Vibrational levels v = 0 to 4 of ⁶Li²⁰⁵Tl

The ¹Σ⁺ state of ⁶Li²⁰⁵Tl, not rotating, is modelled in cm⁻¹ on the whole line by

H = −1.8 d²/dx² + V, V = 9930y² + 700y⁴ + 200y⁶, y = 1 − e⁻ˣ < 1.

Here x = 0.79(r − 3.017) for a bond length r in Å, and the reduced mass 5.8436 u gives the kinetic coefficient K = 1.8. V was fitted to CCSD(T)/def2-TZVPP energies from 2.52 to 3.83 Å (rms error 0.7 cm⁻¹ about its unrounded minimum) and made to keep a single well outside that range; the rounded numbers define H.

Enclose the eigenvalues E₀ < … < E₄. Could a single Morse curve have these 5 levels? All claims are about this model, not about experiment.

Bounds, including derived ones, are rounded outwards (lower ones down, upper ones up). Unless stated otherwise, widths and differences come from the printed numbers.

A lower bound on E₄ from a trial function needs one on E₅ first. The Morse curve M = 10000y² − 2 lies under V, since V − M ≈ 2 − 70y² + 700y⁴ + 200y⁶ is never negative for y ≤ 1 (Sturm's theorem). Its levels, 268.3282(v + ½) − 1.8(v + ½)² − 2, are lower bounds by the min–max principle: E₀ ≥ 131.7, E₁ ≥ 396.4, E₂ ≥ 657.5, E₃ ≥ 915.0, E₄ ≥ 1169.0 and E₅ ≥ 1419.3.

As trial functions take φ_v = exp(−(74.1 − v)x − 74.6e⁻ˣ) L_v^(148.2 − 2v)(149.2e⁻ˣ), with L a Laguerre polynomial. They are the eigenfunctions of a Morse curve close to 10017y², and their mean energies ε and variances σ² are rational. Kato's inequalities, ε − σ²/(β − ε) ≤ E_v ≤ ε + σ²/(ε − α) for E_(v−1) ≤ α < ε < β ≤ E_(v+1), pass each level's best bound so far to its neighbour. Going down, the first step is 1170.70381 − 2.365/(1419.3 − 1170.70381) for E₄. Going up from E₀ ≤ 133.3398, the first step is 397.50898 + 0.5551/264.16918 for E₁.

v | ε | σ² | lower | upper
0 | 133.33978 | 0.3324 | 133.3385 | 133.3398
1 | 397.50898 | 0.5551 | 397.5068 | 397.5111
2 | 658.45836 | 0.9214 | 658.4547 | 658.4619
3 | 916.18954 | 1.304 | 916.1844 | 916.1946
4 | 1170.70381 | 2.365 | 1170.6942 | 1170.7132

Lehmann's method uses all functions at once: if (H − λ)(H − 1419.3) is negative on a j-dimensional space, at least j levels lie between λ and 1419.3, and as at most 5 lie below that, E_(5−j) > λ. Take exp(−(70.1 + k)x − 74.6e⁻ˣ) for k = 0, …, N − 1, which span φ₀ to φ₄ at N = 5. With Ritz values from above, the widths, in parts per million of the fundamental (264.2 cm⁻¹), are as follows. The first row is the table above, and the others are taken before rounding. Only the first row's time includes optimizing the exponents.

functions | E₀ | E₁ | E₂ | E₃ | E₄ | time
one each | 4.9 | 16 | 27 | 39 | 72 | 500 ms
N = 5 | 0.030 | 0.35 | 2.2 | 6.6 | 32 | 7 ms
N = 9 | <0.001 | <0.001 | <0.001 | <0.001 | 1.4 | 9 ms
N = 13 | <0.001 | <0.001 | <0.001 | <0.001 | <0.001 | 10 ms

Combining the same 5 functions divides the width by 160 for E₀, and by 2.3 for E₄. To these digits no ε falls below its level, though only that of φ₀ is an upper bound in general. The best of these enclosures for ⁶Li²⁰⁵Tl, rounded outwards, are:

v | E_v | E_v − 2E_(v−1) + E_(v−2)
0 | [133.33917, 133.33918] | –
1 | [397.50805, 397.50806] | –
2 | [658.45814, 658.45815] | [−3.21881, −3.21877]
3 | [916.18951, 916.18952] | [−3.21874, −3.21870]
4 | [1170.70191, 1170.70192] | [−3.21899, −3.21895]

A Morse spectrum has equal second differences, so these levels are not one. Extrapolating it from the lowest three gives 6E₂ − 8E₁ + 3E₀ for v = 4. That lies in [1170.70187, 1170.70204], and is compatible with E₄.

Gaps and ratios use the printed bounds unless stated. Intermediate decimals and uncertified values are each rounded from full precision.